The best order of 8 unequal ions in a linear harmonic trap

8 classical particles move on the x axis: 4 of kind A (charge q = 1, trap energy 0.5x² − 0.5x), 3 of kind B (charge q = 1, trap energy 0.5x² − 0.2x) and 1 of kind C (charge q = 4, trap energy 2x² − 2x). A pair at distance r adds qq′/r. Find the order in the ground state, and enclose its energy E₀.

Bounds, including the cost of other orders, are rounded outwards (lower ones down, upper ones up), and the closest rival's energy down and its slack up. Percentages come from the printed bounds.

In a fixed order each pair energy is convex in x′ − x, so it lies above its tangent at trial positions, a constant force qq′/r². The particles then decouple. With G the net force on one from the others and the linear term, minimizing kx²/2 − Gx, where k = q, gives E ≥ E_trial − Σ (kx − G)²/(2k) for that whole order. Take BBBACAAA at −2.54, −1.74, −1.05, −0.39, 0.69, 1.79, 2.49, 3.29. For each later particle, a row gives the distance, the pair energy and the force on that particle.
B₁ | 0.8, 1.25, 1.5625 | 1.49, 0.6711, 0.4504 | 2.15, 0.4651, 0.2163 | 3.23, 1.2384, 0.3834 | 4.33, 0.2309, 0.0533 | 5.03, 0.1988, 0.0395 | 5.83, 0.1715, 0.0294
B₂ | 0.69, 1.4493, 2.1004 | 1.35, 0.7407, 0.5487 | 2.43, 1.6461, 0.6774 | 3.53, 0.2833, 0.0803 | 4.23, 0.2364, 0.0559 | 5.03, 0.1988, 0.0395
B₃ | 0.66, 1.5152, 2.2957 | 1.74, 2.2989, 1.3212 | 2.84, 0.3521, 0.124 | 3.54, 0.2825, 0.0798 | 4.34, 0.2304, 0.0531
A₄ | 1.08, 3.7037, 3.4294 | 2.18, 0.4587, 0.2104 | 2.88, 0.3472, 0.1206 | 3.68, 0.2717, 0.0738
C₅ | 1.1, 3.6364, 3.3058 | 1.8, 2.2222, 1.2346 | 2.6, 1.5385, 0.5917
A₆ | 0.7, 1.4286, 2.0408 | 1.5, 0.6667, 0.4444
A₇ | 0.8, 1.25, 1.5625
particle | G | kx | slack
B₁ | −2.5348 | −2.54 | 1.35×10⁻⁵
B₂ | −1.7397 | −1.74 | 4.50×10⁻⁸
B₃ | −1.123 | −1.05 | 0.00266
A₄ | −0.2735 | −0.39 | 0.00679
C₅ | 2.6793 | 2.76 | 0.000814
A₆ | 1.7886 | 1.79 | 9.80×10⁻⁷
A₇ | 2.5087 | 2.49 | 0.000175
A₈ | 3.2944 | 3.29 | 9.68×10⁻⁶
The rows' pair energies sum to 4.2258 + 4.5546 + 4.6791 + 4.7813 + 7.3971 + 2.0953 + 1.25, and the trap adds 12.5293. The minimum for BBBACAAA is therefore in [41.502, 41.513].

trial for BBBACAAA | lower | upper | gap/E₀
equal spacing 0.8 from −2.5, matched to the equilibrium | 25 | 43 | 43%
equilibrium rounded to 0.1 | 40.66 | 41.56 | 2.2%
equilibrium rounded to 0.01 | 41.502 | 41.513 | 0.026%
equilibrium rounded to 0.001 | 41.511860 | 41.511944 | 0.00020%

The closest rival, BBBCAAAA, taken at −2.49, −1.68, −0.96, 0.18, 1.24, 1.88, 2.55, 3.34, has the unbalanced forces −0.015, 0.027, −0.028, 0.018, −0.035, 0.004, 0.047, −0.018, so it can't go below its energy less its slack, 41.5728 − 0.0028 = 41.57. Certifying all 280 orders at their equilibria, in interval arithmetic, took 0.6 s. The table has the lowest 14 and the highest two.
rank | order | spacings | E, at least
1 | BBBACAAA | 0.80, 0.69, 0.67, 1.07, 1.10, 0.70, 0.80 | 41.511938
2 | BBBCAAAA | 0.81, 0.72, 1.14, 1.06, 0.64, 0.67, 0.79 | 41.5726
3 | BBABCAAA | 0.80, 0.70, 0.64, 1.08, 1.10, 0.70, 0.80 | 41.708
4 | BBBAACAA | 0.79, 0.68, 0.64, 0.62, 1.05, 1.19, 0.83 | 41.738
5 | BABBCAAA | 0.81, 0.66, 0.65, 1.08, 1.10, 0.70, 0.80 | 41.911
6 | BBABACAA | 0.79, 0.68, 0.61, 0.63, 1.05, 1.19, 0.83 | 41.926
7 | BBAABCAA | 0.79, 0.68, 0.62, 0.60, 1.06, 1.19, 0.83 | 42.110
8 | BABBACAA | 0.80, 0.65, 0.62, 0.63, 1.05, 1.19, 0.83 | 42.126
9 | ABBBCAAA | 0.76, 0.67, 0.65, 1.09, 1.10, 0.70, 0.80 | 42.146
10 | BBACBAAA | 0.82, 0.73, 1.11, 1.03, 0.65, 0.68, 0.79 | 42.224
11 | BBBAAACA | 0.79, 0.67, 0.63, 0.59, 0.60, 1.04, 1.38 | 42.277
12 | BABABCAA | 0.80, 0.65, 0.63, 0.60, 1.06, 1.19, 0.83 | 42.311
13 | BBAACBAA | 0.80, 0.70, 0.65, 1.06, 1.07, 0.71, 0.80 | 42.355
14 | ABBBACAA | 0.75, 0.66, 0.62, 0.63, 1.05, 1.19, 0.83 | 42.358
279 | CAAABABB | 1.04, 0.58, 0.55, 0.55, 0.59, 0.62, 0.75 | 47.09
280 | CAAAABBB | 1.04, 0.58, 0.55, 0.55, 0.57, 0.63, 0.75 | 47.26
The first equilibrium's energy is at most 41.511939. So 41.511938 ≤ E₀ ≤ 41.511939, and the ground state is BBBACAAA. Any other order costs at least 0.060 more, about 0.14% of E₀.